Chiral Rabi model with a Stark term and a Kerr term: bounds on ⟨σz⟩

A doublet (σz = ±1, σ₊ = σ₋† = |↑⟩⟨↓|) couples to untruncated oscillators a and b. In units of a's quantum,
H = a†a + 2b†b + 1.5σz − 0.5σz a†a + 0.2a†²a² + (aσ₊ + a†σ₋) + (b†σ₊ + bσ₋).
Enclose ⟨σz⟩ in the lowest of the states that H connects to |0,0,↑⟩ (no quanta in a, none in b).

Bounds are rounded outwards (lower ones down, upper ones up), and pivots are rounded down. Widths come from the printed numbers.

bσ₋ annihilates |0,0,↑⟩, and a†σ₋ and b†σ₊ alternately generate |0,0,↑⟩, |1,0,↓⟩, |1,1,↑⟩, |2,1,↓⟩, |2,2,↑⟩, …. In this chain d(n) = ⟨n|H|n⟩ and β(n) = ⟨n−1|H|n⟩², counting sites from 0.
|j,j,↑⟩: d(2j) = j + 2j + 1.5 − 0.5j + 0.2j(j−1) = 0.2j² + 2.3j + 1.5, β(2j) = j.
|j+1,j,↓⟩: d(2j+1) = (j+1) + 2j − 1.5 + 0.5(j+1) + 0.2j(j+1) = 0.2j² + 3.7j, β(2j+1) = j+1.
Thus d = 1.5, 0, 4, 3.9, 6.9, 8.2, 10.2, 12.9, … and β = 0, 1, 1, 2, 2, 3, 3, 4, ….

The lowest state is a trial state for H + εσz, whose lowest level therefore obeys E(ε) ≤ E(0) + ε⟨σz⟩. So E(0) is needed from above, and E(±ε) from below. The state ψ = (91, −200, 47, −15, 3) has Σψ² = 50724 and Σdψ² = 12421.5 + 8836 + 877.5 + 62.1 = 22197.1, and the links subtract 2(18200√1 + 9400√1 + 705√2 + 45√2) ≥ 57321.3, so ⟨H⟩ ≤ (22197.1 − 57321.3)/50724 ≤ −0.6924. Its own value of σz, (8281 − 40000 + 2209 − 225 + 9)/50724 ≈ −0.586, is no bound.

For ε = 0.05, d(2j) = 0.2j² + 2.3j + 1.55 and d(2j+1) = 0.2j² + 3.7j − 0.05. For any weight q > 0, a link can lower the energy by at most qψ(n)² + (β/q)ψ(n−1)², by a completed square. So H ≥ diag R, with R(n) = d(n) − q(n) − β(n+1)/q(n+1) and q(0) = 0. The weights q(2j) = 2j and q(2j+1) = 2(j+1) give
R(2j) = 0.2j² + 2.3j + 1.55 − 2j − 0.5 = 0.2j² + 0.3j + 1.05,
R(2j+1) = 0.2j² + 3.7j − 0.05 − 2(j+1) − 0.5 = 0.2j² + 1.7j − 2.55.
Beyond site 4, R(n) ≥ R(5) = 1.65 ≥ x = −0.7224, so there the pivots of H − x, eliminated inwards by p(n) = d(n) − x − β(n+1)/p(n+1), are at least q(n). From q(5) = 6, rounding down:
p(4): 7.6724 − 3/6 → 7.1724
p(3): 4.5724 − 2/7.1724 → 4.2935
p(2): 4.7724 − 2/4.2935 → 4.3065
p(1): 0.6724 − 1/4.3065 → 0.4401
p(0): 2.2724 − 1/0.4401 → 0.0001
All are positive, so E(0.05) ≥ −0.7224.

For ε = −0.05, d(2j) = 0.2j² + 2.3j + 1.45 and d(2j+1) = 0.2j² + 3.7j + 0.05. The same q gives R(2j) = 0.2j² + 0.3j + 0.95 and R(2j+1) = 0.2j² + 1.7j − 2.45. Beyond site 4, R(n) ≥ R(5) = 1.75 ≥ x = −0.664, and from q(5) = 6:
p(4): 7.514 − 3/6 → 7.014
p(3): 4.614 − 2/7.014 → 4.3288
p(2): 4.614 − 2/4.3288 → 4.1519
p(1): 0.714 − 1/4.1519 → 0.4731
p(0): 2.114 − 1/0.4731 → 0.0002
So E(−0.05) ≥ −0.664.

Hence ⟨σz⟩ ≥ (−0.7224 + 0.6924)/0.05 = −0.6 and ⟨σz⟩ ≤ (−0.6924 + 0.664)/0.05 = −0.568. With more digits in the energies:
last site kept | ε | lower | upper | width/range of σz
2 | ±0.1 | −0.81 | −0.35 | 0.23
2 | ±0.01 | −2.61 | 1.45 | 2.0
2 | ±0.001 | −20.9 | 19.7 | 20
4 | ±0.1 | −0.606 | −0.561 | 0.023
4 | ±0.01 | −0.595 | −0.573 | 0.011
4 | ±0.001 | −0.68 | −0.49 | 0.095
8 | ±0.1 | −0.605 | −0.561 | 0.022
8 | ±0.01 | −0.5862 | −0.5819 | 0.0022
8 | ±0.001 | −0.58428 | −0.58384 | 2.2e-4

The curvature −E″(0) ≈ 0.43 adds about 0.43|ε| to the width at small ε, while errors in the energies are divided by |ε|. From the row with last site 8 and ε = ±0.001, −0.58428 ≤ ⟨σz⟩ ≤ −0.58384.